He⁺ in a 120° wedge of a ball: hypervirial bounds

In atomic units, H = −½∇² − 2/r acts in the 3D continuum region r < 1, 0 < φ < 2π/3, with ψ = 0 at r = 1 and ψ = 0 on the flat part of the boundary. The wave function is regular at r = 0. Use moments of the density to locate E, the second level with the angular factor (sin θ)^(3/2) sin(3φ/2), and its force on the wall at r = R = 1, meaning −∂E/∂R at fixed potential. Levels are counted within that sector.

Bounds, including intermediate ones, are rounded outwards (lower ones down, upper ones up). Gaps come from the printed numbers.

With r = x and e = 2E, u = r × (radial function) obeys −u″ + Qu = eu, where Q = (15/4)/x² − 4/x. Let ∫u² dx = 1 and w = u′(1)². For g(0) = 0, the commutator with g∂ + ∂g gives ⟨Dg⟩ = g(1)w, where Dg = ½g‴ + 2(e − Q)g′ − Q′g. So
  g = x: w = 2e + 4⟨1/x⟩
  g = x²: w = 4e⟨x⟩ − (15/2)⟨1/x⟩ + 12
  g = x³: w = 6e⟨x²⟩ − 12 + 20⟨x⟩
  g = x⁴: w = 8e⟨x³⟩ − (21/2)⟨x⟩ + 28⟨x²⟩
  g = x⁵: w = 10e⟨x⁴⟩ + 36⟨x³⟩
  g = x⁶: w = 12e⟨x⁵⟩ + (45/2)⟨x³⟩ + 44⟨x⁴⟩
  g = x⁷: w = 14e⟨x⁶⟩ + 60⟨x⁴⟩ + 52⟨x⁵⟩
  g = x⁸: w = 16e⟨x⁷⟩ + (231/2)⟨x⁵⟩ + 60⟨x⁶⟩
If Dg > 0 inside and g(1) ≤ 0, the two sides have opposite signs, so no level has that e. Dg is linear in e, so checking two energies excludes all between. The windows below are placed knowing the levels, from local-energy bounds.

g = x − 13x² + 142x³ − 833x⁴ + 2252x⁵ − 2987x⁶ + 1910x⁷ − 472x⁸ has g(1) = 0 and
  x·Dg = e(2x − 52x² + 852x³ − 6664x⁴ + 22520x⁵ − 35844x⁶ + 26740x⁷ − 7552x⁸) + 203/2 − 1860x + (23173/2)x² − 23324x³ + (27729/2)x⁴ − 16828x⁵ + 44804x⁶ − 28320x⁷.
At e = 30 that is 203/2 − 1800x + (20053/2)x² + 2236x³ − (372111/2)x⁴ + 658772x⁵ − 1030516x⁶ + 773880x⁷ − 226560x⁸, which stays above 1.6 on 0 < x < 1, coming closest near x = 0.71.
At e = 39 that is 203/2 − 1782x + (19117/2)x² + 9904x³ − (492063/2)x⁴ + 861452x⁵ − 1353112x⁶ + 1014540x⁷ − 294528x⁸, which stays above 1.6 on 0 < x < 1, coming closest near x = 0.40.
This excludes 30 ≤ e ≤ 39.

g = 4x − 70x² + 563x³ − 2525x⁴ + 6531x⁵ − 9888x⁶ + 8638x⁷ − 4032x⁸ + 779x⁹ has g(1) = 0 and
  x·Dg = e(8x − 280x² + 3378x³ − 20200x⁴ + 65310x⁵ − 118656x⁶ + 120932x⁷ − 64512x⁸ + 14022x⁹) + 541 − 7596x + (75545/2)x² − 70700x³ + 12636x⁴ + 83208x⁵ − 16520x⁶ − 92352x⁷ + 52972x⁸.
At e = 43 that is 541 − 7252x + (51465/2)x² + 74554x³ − 855964x⁴ + 2891538x⁵ − 5118728x⁶ + 5107724x⁷ − 2721044x⁸ + 602946x⁹, which stays above 1.3 on 0 < x < 1, coming closest near x = 0.45.
At e = 49 that is 541 − 7204x + (48105/2)x² + 94822x³ − 977164x⁴ + 3283398x⁵ − 5830664x⁶ + 5833316x⁷ − 3108116x⁸ + 687078x⁹, which stays above 1 on 0 < x < 1, coming closest near x = 0.40.
This excludes 43 ≤ e ≤ 49.

Local-energy bounds show that the second level is the only one between e = 49 and 94, with the next Δ ≈ 63.0 higher. For each degree of g, linear programs extend chains of excluded windows inwards from those two values until the steps become small, each aimed part of the way to the known level and checked exactly. On what is left, any g with g(1) = 1 puts w between the extremes of Dg.
degree | new windows | e ≥ | e ≤ | gap/Δ | w ≥ | w ≤ | seconds
4 | 0 | 49 | 94 | 0.71 | – | – | 0.05
6 | 0 | 49 | 94 | 0.71 | – | – | 0.07
8 | 0 | 49 | 94 | 0.71 | – | – | 0.09
10 | 4 | 57 | 94 | 0.59 | – | – | 0.2
12 | 14 | 61.1 | 63.9 | 0.044 | 131.1 | 136.5 | 0.6
14 | 11 | 61.97 | 62.26 | 0.0046 | 132.78 | 133.34 | 0.7
16 | 11 | 62.085 | 62.107 | 3.5e-4 | 133.010 | 133.052 | 0.8
The best of these give 31.042 ≤ E ≤ 31.054, and the force w/(2R³) = w/2 lies between 66.505 and 66.526.

The eigenfunction has e ≈ 62.1, ⟨1/x⟩ ≈ 2.210, ⟨x⟩ ≈ 0.5540 and ⟨x²⟩ ≈ 0.3595 (uncertified), so the first relation reads w ≈ 124.2 + 8.8 ≈ 133.